Closed-walk bounds for the Γ-matrix Kitaev model on a modulated diamond lattice, K = (3, 1, 2, 1)

Spins 3/2, each with five anticommuting Hermitian matrices Γ that square to 1, sit on an infinite diamond lattice with a periodic pattern of couplings. Its 3D cell has six sites (A1, A2, B1, B2, C1, C2), and B1(−1,0,0) is B1 shifted by (−1,0,0) cells. Each cell's twelve bonds form four symmetry classes:
class 1, K₁ = 3: A1–B1, A1–B1(−1,0,0), A2–B2, A2–B2(−1,0,0) (making chains)
class 2, K₂ = 1: A1–C1, A1–C1(0,−1,0), A2–C2, A2–C2(0,1,0) (making chains)
class 3, K₃ = 2: B1–B2, B1–B2(0,−1,0) (making chains)
class 4, K₄ = 1: C1–C2(0,0,−1), C1–C2(−1,0,−1) (making chains)
A site uses a different Γ for each of its bonds in H = Σ K ΓᵢΓⱼ. Bound the ground-state energy per site, e, without assuming a flux sector.

Bounds are rounded outwards (lower ones down, upper ones up). Gaps come from the printed bounds.

Kitaev's mapping turns H into free Majorana fermions with conserved bond signs uᵢⱼ = −uⱼᵢ = ±1. For the best signs, e = −⟨|ε|⟩/2, averaged over the eigenvalues ε of Mᵢⱼ = iKuᵢⱼ. Row sums show |ε| ≤ 10. The moments μₙ = ⟨εⁿ⟩ count closed walks, and odd loops cancel against their reverses. Let w₁, w₂, w₃, w₄ be the mean product of iu around these loops, from −1 (π flux) to 1:
w₁: A1–B1–B2–A2–B2(−1,0,0)–B1(−1,0,0), two hexagons a cell
w₂: A1–B1–B2–B1(0,1,0)–A1(0,1,0)–C1, four hexagons a cell
w₃: A1–B1–A1(1,0,0)–C1(1,0,0)–C2(0,0,−1)–C1, four hexagons a cell
w₄: A1–C1–C2(0,0,−1)–A2(0,−1,−1)–C2(0,−1,−1)–C1(0,−1,0), two hexagons a cell
With ΣK² = 20 at A1, 26 at B1 and 4 at C1,
  μ₂ = 50/3
  μ₄ = 1822/3
  μ₆ = 80780/3 + 1296w₁ + 288w₂ + 72w₃ + 4w₄
  μ₈ = 3900190/3 + 172800w₁ + 36096w₂ + 5376w₃ + (800/3)w₄ + (33856/3)v
where −1 ≤ v ≤ 1 averages the 18 further loops a cell that 8 steps can trace.

Cauchy–Schwarz gives e ≥ −√μ₂/2 ≥ −2.0413. An even polynomial that touches t = |ε| from above at 5/2 and 7 uses more:
  527975 + 119751t² − 2048t⁴ + 16t⁶ − 480130t = (2t − 5)²(t − 7)²(431 + 76t + 4t²) ≥ 0.
Averaging gives 480130⟨|ε|⟩ ≤ 1710833 + 20736w₁ + 4608w₂ + 1152w₃ + 64w₄, which is at most 1737393, at w₁ = 1, w₂ = 1, w₃ = 1 and w₄ = 1. So e ≥ −248199/137180 > −1.8093.

For a trial sector, take u = 1 along each bond as listed. Then w₁ = 1, w₂ = 1, w₃ = 1 and w₄ = 1, and this sector has μ₄ = 1822/3 and μ₆ = 85760/3. Hölder's inequality gives e ≤ −√(μ₂³/μ₄)/2 ≤ −1.3804, and polynomials under |ε| of degree 8, 12 and 32 give −1.5622, −1.6304 and −1.7112. An uncertified band sum is −1.7224.

Any even polynomial above |ε| on [0, 10] bounds e from below once every loop is given its worst flux. A linear program picks one of each degree, and Sturm's theorem checks it. The last two columns describe the uncertified optimum, and like the gap they use the loop relations.
degree | loop types | e ≥ | with loop relations | relative gap to −1.7112 | touches at t | w₁, w₂, w₃, w₄
2 | 0 | −2.0413 | −2.0413 | 19% | 4.1 | –
4 | 0 | −1.9285 | −1.9285 | 13% | 3.6, 10.0 | –
6 | 4 | −1.8091 | −1.8091 | 5.7% | 2.6, 7.0 | 1, 1, 1, 1
8 | 10 | −1.7933 | −1.7890 | 4.5% | 2.4, 6.6, 10.0 | 1, 1, 1, 1
10 | 36 | −1.7625 | −1.7547 | 2.5% | 1.9, 5.3, 7.9 | 1, 1, 1, 1
12 | 133 | −1.7612 | −1.7491 | 2.2% | 1.8, 5.1, 7.7, 10.0 | 1, 1, 1, 1
The 3108 loop relations at degree 12 are among the linear inequalities that follow when two loops' signs fix that of a third.

The best lower bound is the table's entry for degree 12 with loop relations, from a separate polynomial that isn't printed. So −1.7491 ≤ e ≤ −1.7112. The 0.0379 between the bounds is too wide for this energy argument to fix the sign of w₁, w₂ or w₃. Only w₁, w₂ and w₃ were tested in this way.